26 free fermions in a dodecomino

· · A · ·
· B C D ·
E F G · ·
H I J K L

A to L are unit squares. Spinless fermions fill the lowest 26 levels λₙ of the continuum −∇² in their union, which has hard walls. Bound each level and the total energy. How sharp is Yang's inequality?

Bounds are rounded outwards (lower ones down, upper ones up). Gaps and percentages come from the printed bounds.

With area 12, the Li–Yau bound on the sum is 2π×26²/12 ≥ 353.9. Cutting the region into rectangles, and freeing each side that isn't entirely wall, lowers every level. A rectangle's levels are π² times the sum of (half-waves/length)² along x and y:

piece | size | hard on | levels/π²
A | 1×1 | left, right, top | 1 + (1/2)² = 5/4; too high: 1 + (3/2)² = 13/4
BC | 2×1 | left | (1/4)² + 0 = 1/16; (3/4)² + 0 = 9/16; (1/4)² + 1 = 17/16; (3/4)² + 1 = 25/16; (5/4)² + 0 = 25/16; (5/4)² + 1 = 41/16; (7/4)² + 0 = 49/16; too high: (1/4)² + 2² = 65/16
D | 1×1 | right, bottom, top | (1/2)² + 1 = 5/4; too high: (3/2)² + 1 = 13/4
EFGHIJ | 3×2 | left, bottom | (1/6)² + (1/4)² = 13/144; (1/2)² + (1/4)² = 5/16; (1/6)² + (3/4)² = 85/144; (5/6)² + (1/4)² = 109/144; (1/2)² + (3/4)² = 13/16; (5/6)² + (3/4)² = 181/144; (7/6)² + (1/4)² = 205/144; (1/6)² + (5/4)² = 229/144; (1/2)² + (5/4)² = 29/16; (7/6)² + (3/4)² = 277/144; (5/6)² + (5/4)² = 325/144; (3/2)² + (1/4)² = 37/16; (3/2)² + (3/4)² = 45/16; (7/6)² + (5/4)² = 421/144; too high: (1/6)² + (7/4)² = 445/144
KL | 2×1 | right, bottom, top | (1/4)² + 1 = 17/16; (3/4)² + 1 = 25/16; (5/4)² + 1 = 41/16; too high: (1/4)² + 2² = 65/16

Hard partitions raise every level:

piece | size | levels/π²
A | 1×1 | 1 + 1 = 2; too high: 1 + 2² = 5
BCD | 3×1 | (1/3)² + 1 = 10/9; (2/3)² + 1 = 13/9; 1 + 1 = 2; (4/3)² + 1 = 25/9; (5/3)² + 1 = 34/9; (1/3)² + 2² = 37/9; too high: (2/3)² + 2² = 40/9
EFGHIJ | 3×2 | (1/3)² + (1/2)² = 13/36; (2/3)² + (1/2)² = 25/36; (1/3)² + 1 = 10/9; 1 + (1/2)² = 5/4; (2/3)² + 1 = 13/9; 1 + 1 = 2; (4/3)² + (1/2)² = 73/36; (1/3)² + (3/2)² = 85/36; (2/3)² + (3/2)² = 97/36; (4/3)² + 1 = 25/9; (5/3)² + (1/2)² = 109/36; 1 + (3/2)² = 13/4; (5/3)² + 1 = 34/9; (4/3)² + (3/2)² = 145/36; (1/3)² + 2² = 37/9; 2² + (1/2)² = 17/4; too high: (2/3)² + 2² = 40/9
KL | 2×1 | (1/2)² + 1 = 5/4; 1 + 1 = 2; (3/2)² + 1 = 13/4; (1/2)² + 2² = 17/4; too high: 1 + 2² = 5

Crouzeix–Raviart levels μₙ on triangles of diameter at most h give 1/λₙ ≤ 1/μₙ + (0.1893h)² (Liu). This proves λ₃₁ ≥ 42.4, which lets the Lehmann–Goerisch method turn 30 piecewise polynomial Ritz functions into lower bounds. Level by level, there are four lower bounds and two upper ones:

n | ≥ cut | ≥ enclosing 5×4 box | ≥ Liu | ≥ Lehmann | ≤ Ritz | ≤ partitioned
1 | 0.61 | 1.01 | 2.59 | 2.6129 | 2.6130 | 3.57
2 | 0.89 | 2.19 | 5.05 | 5.0865 | 5.0866 | 6.86
3 | 3.08 | 2.86 | 6.53 | 6.5704 | 6.5705 | 10.97
4 | 5.55 | 4.04 | 8.57 | 8.6549 | 8.6550 | 10.97
5 | 5.82 | 4.16 | 10.58 | 10.6563 | 10.6565 | 12.34
6 | 7.47 | 5.94 | 11.38 | 11.4612 | 11.4613 | 12.34
7 | 8.01 | 6.02 | 12.15 | 12.2398 | 12.2399 | 14.26
8 | 10.48 | 6.93 | 12.59 | 12.6665 | 12.6667 | 14.26
9 | 10.48 | 7.13 | 14.58 | 14.7076 | 14.7077 | 19.74
10 | 12.33 | 8.78 | 15.86 | 15.9672 | 15.9673 | 19.74
11 | 12.33 | 9.10 | 16.37 | 16.4844 | 16.4845 | 19.74
12 | 12.40 | 10.26 | 19.29 | 19.4795 | 19.4797 | 19.74
13 | 14.05 | 10.48 | 19.35 | 19.5378 | 19.5380 | 20.02
14 | 15.42 | 11.44 | 19.60 | 19.7392 | 19.7393 | 23.31
15 | 15.42 | 11.86 | 22.03 | 22.2799 | 22.2801 | 26.60
16 | 15.42 | 12.33 | 23.72 | 23.9883 | 23.9885 | 27.42
17 | 15.69 | 13.42 | 24.65 | 24.9192 | 24.9194 | 27.42
18 | 17.88 | 14.82 | 26.20 | 26.5237 | 26.5240 | 29.89
19 | 18.98 | 15.42 | 27.30 | 27.6534 | 27.6537 | 32.08
20 | 22.27 | 15.81 | 28.32 | 28.6956 | 28.6960 | 32.08
21 | 22.82 | 16.18 | 29.94 | 30.3304 | 30.3310 | 37.29
22 | 25.29 | 16.67 | 31.85 | 32.2987 | 32.2994 | 37.29
23 | 25.29 | 17.00 | 32.08 | 32.5636 | 32.5645 | 39.76
24 | 27.75 | 18.97 | 34.79 | 35.2927 | 35.2951 | 40.58
25 | 28.85 | 19.73 | 35.90 | 36.4842 | 36.4867 | 40.58
26 | 30.22 | 19.76 | 37.24 | 37.9765 | 37.9795 | 41.95

Below, bracketing sums the cut and partitioned columns, and the finer Liu row and the last row sum theirs. The other rows are separate runs. Rows with a polynomial degree use Lehmann–Goerisch and Ritz, on meshes that are plain or graded towards the re-entrant corners. Liu's totals are compared with the last upper bound.

method | size | total ≥ | total ≤ | gap/upper | time
bracketing | 5 and 4 pieces | 384 | 621 | 38% | –
Liu, h = 0.35 | 536 edges | 455.2 | – | 15% | 0.1 s
Liu, h = 0.088 | 9056 edges | 528.5 | – | 1.2% | 2.0 s
degree 2 | 153 functions | no bound, as Ritz value 30 is 45.14 | 567.9 | – | 20 ms
degree 3 | 373 functions | 496 | 538 | 7.8% | 50 ms
degree 3, graded | 883 functions | 508 | 537 | 5.4% | 90 ms
degree 5, graded | 4001 functions | 534.870 | 534.884 | 0.0026% | 0.4 s

In the plane, Yang's second inequality limits each level to three times the mean of those before it. For n = 2 to 26, the Ritz values make that at most 7.84, 11.6, 14.3, 17.2, 20.2, 22.6, 24.6, 26.3, 28.3, 30.2, 32.0, 34.2, 36.1, 37.7, 39.7, 41.7, 43.6, 45.6, 47.6, 49.5, 51.5, 53.6, 55.5, 57.6, 59.7. It comes closest at n = 2, where Lehmann's bound is 65% of the limit.